Three lower bounds compared for a sextic potential on the line

(a) A particle on the line has H = −d²/dx² + V with V = 2x⁶ + 2x⁴ + x²/4 (ħ²/2m = 1). E₀ is its lowest energy. Bound E₀ by a solvable potential, by a factorization and by Temple's inequality.
(b) E₀ is its lowest energy among odd states. The rest is as in (a).

Bounds are rounded outwards (lower ones down, upper ones up), and energy variances are rounded up. Gaps, percentages and ratios of misses come from the rounded numbers as printed.

(a) The ground state has no node, so work among even states. By symmetry all formulas are written for x > 0.

The harmonic potential V₀ = 9x²/4 has levels eₙ = (3/2)(4n + 1). Since
  V − V₀ + 3/8 = 2x⁶ + 2x⁴ − 2x² + 3/8 = (x² − 1/3)²(2x² + 10/3) + 1/216 ≥ 0
min–max gives E₀ ≥ 3/2 − 3/8 = 9/8.

For real W(x), integrating ‖ψ′ + Wψ‖² by parts gives H = A†A + U, with A = d/dx + W and U = V + W′ − W² (W(0) = 0 leaves no boundary term). As A†A ≥ 0, E₀ ≥ inf U, and a number lies under U if the difference can be written with no negative term. With W = bx³ + ax, U = (2 − b²)x⁶ + (2 − 2ab)x⁴ + (−a² + 3b + 1/4)x² + a, and inf U is largest near a = 1.67 and b = 0.992. For W = x³ + 5x/3,
  W′ = 3x² + 5/3 and W² = x⁶ + 10x⁴/3 + 25x²/9
  U = x⁶ − 4x⁴/3 + 17x²/36 + 5/3
  U − 5/3 = x⁶ − 4x⁴/3 + 17x²/36 = x²(x² − 2/3)² + x²/36 ≥ 0
so E₀ ≥ 5/3 > 1.666.

Let E₁ be the next level in this sector. The harmonic potential V₀ = 9x² has levels eₙ = 3(4n + 1). Since
  V − V₀ + 29/6 = 2x⁶ + 2x⁴ − 35x²/4 + 29/6 = 2x²(x² − 1)² + 6(x² − 43/48)² + 7/384 ≥ 0
min–max gives E₁ ≥ 15 − 29/6 = 61/6. If E₁ ≥ ρ, then (H − E₀)(H − ρ) ≥ 0, so a state of mean energy η < ρ and variance σ² gives Temple's bounds η − σ²/(ρ − η) ≤ E₀ ≤ η.

For ψ = φ = e^(−3x²/2), (H − 3)ψ = (2x⁶ + 2x⁴ − 35x²/4)φ. Averaging over the normalized φ², ⟨xⁿ⁺²⟩/⟨xⁿ⟩ = (n + 1)/6, so ⟨x²⟩ = 1/6, ⟨x⁴⟩ = 1/12, ⟨x⁶⟩ = 5/72, ⟨x⁸⟩ = 35/432, ⟨x¹⁰⟩ = 35/288 and ⟨x¹²⟩ = 385/1728. Then
  (ψ, (H − 3)ψ) = ⟨2x⁶ + 2x⁴ − 35x²/4⟩ = 5/36 + 1/6 − 35/24 = −83/72
  ‖(H − 3)ψ‖² = ⟨4x¹² + 8x¹⁰ − 31x⁸ − 35x⁶ + 1225x⁴/16⟩ = 385/432 + 35/36 − 1085/432 − 175/72 + 1225/192 = 5705/1728
so η = 3 − 83/72 = 133/72 and σ² = 5705/1728 − (83/72)² = 5113/2592. Thus E₀ ≥ 133/72 − (5113/2592)/(61/6 − 133/72) = 23147/14376 > 1.610.

So 1.666 ≤ E₀ ≤ 1.848, a gap of 11% of the zero-point energy. Numerically (uncertified) E₀ ≈ 1.7119. On the same scale the lower bounds 1.125, 1.666 and 1.610 miss it by 34%, 2.7% and 6.0%, and the upper by 8.0%. Here the factorization comes 0.1019/0.0459 ≈ 2.2 times closer than Temple's inequality.

(b) Writing ψ = xf(|x|) makes f a radial function in 3 dimensions, with ∇²f = f″ + 2f′/x and weight x². Below, x stands for |x|.

The harmonic potential V₀ = 4x² has levels eₙ = 2(4n + 3). Since
  V − V₀ + 7/6 = 2x⁶ + 2x⁴ − 15x²/4 + 7/6 = 2x²(x² − 1/2)² + 4(x² − 17/32)² + 29/768 ≥ 0
min–max gives E₀ ≥ 6 − 7/6 = 29/6.

For real W(x), integrating ‖f′ + Wf‖² by parts gives H = A†A + U, with A = d/dx + W and U = V + div W − W², where div W = W′ + 2W/x (it is enough to treat f that vanish near x = 0). With W = kx³ + bx² + ax, U = (2 − k²)x⁶ − 2bkx⁵ + (−2ak − b² + 2)x⁴ − 2abx³ + (−a² + 5k + 1/4)x² + 4bx + 3a, and inf U is largest near a = 2.21, b = −0.469 and k = 1.31. For W = 13x³/10 − 47x²/100 + 111x/50,
  div W = 13x²/2 − 47x/25 + 333/50 and W² = 169x⁶/100 − 611x⁵/500 + 59929x⁴/10000 − 5217x³/2500 + 12321x²/2500
  U = 31x⁶/100 + 611x⁵/500 − 39929x⁴/10000 + 5217x³/2500 + 2277x²/1250 − 47x/25 + 333/50
  U − 249/40 = (x − 1)²[(x − 1/2)²(31x²/100 + 269x/125 + 512891/450000) + (142129/450000)(x − 467/754)²] + (121/2500)(x − 17/22)² ≥ 0
so E₀ ≥ 249/40 = 6.225.

The harmonic potential V₀ = 9x² has levels eₙ = 3(4n + 3). Since
  V − V₀ + 29/6 = 2x⁶ + 2x⁴ − 35x²/4 + 29/6 = 2x²(x² − 1)² + 6(x² − 43/48)² + 7/384 ≥ 0
min–max gives E₁ ≥ 21 − 29/6 = 97/6.

For f = φ = e^(−7x²/4), (H − 21/2)f = (2x⁶ + 2x⁴ − 12x²)φ. Averaging over the normalized φ², ⟨xⁿ⁺²⟩/⟨xⁿ⟩ = (n + 3)/7, so ⟨x²⟩ = 3/7, ⟨x⁴⟩ = 15/49, ⟨x⁶⟩ = 15/49, ⟨x⁸⟩ = 135/343, ⟨x¹⁰⟩ = 1485/2401 and ⟨x¹²⟩ = 19305/16807. Then
  (f, (H − 21/2)f) = ⟨2x⁶ + 2x⁴ − 12x²⟩ = 30/49 + 30/49 − 36/7 = −192/49
  ‖(H − 21/2)f‖² = ⟨4x¹² + 8x¹⁰ − 44x⁸ − 48x⁶ + 144x⁴⟩ = 77220/16807 + 11880/2401 − 5940/343 − 720/49 + 2160/49 = 363240/16807
so η = 21/2 − 192/49 = 645/98 and σ² = 363240/16807 − (192/49)² < 6.26. Thus E₀ ≥ 645/98 − 6.26/(97/6 − 645/98) > 5.928.

So 6.225 ≤ E₀ ≤ 6.582, a gap of 5.7% of the height above the bottom of the well. Numerically (uncertified) E₀ ≈ 6.2557. On the same scale the lower bounds 4.833, 6.225 and 5.928 miss it by 23%, 0.49% and 5.2%, and the upper by 5.2%. Here the factorization comes 0.3277/0.0307 ≈ 11 times closer than Temple's inequality.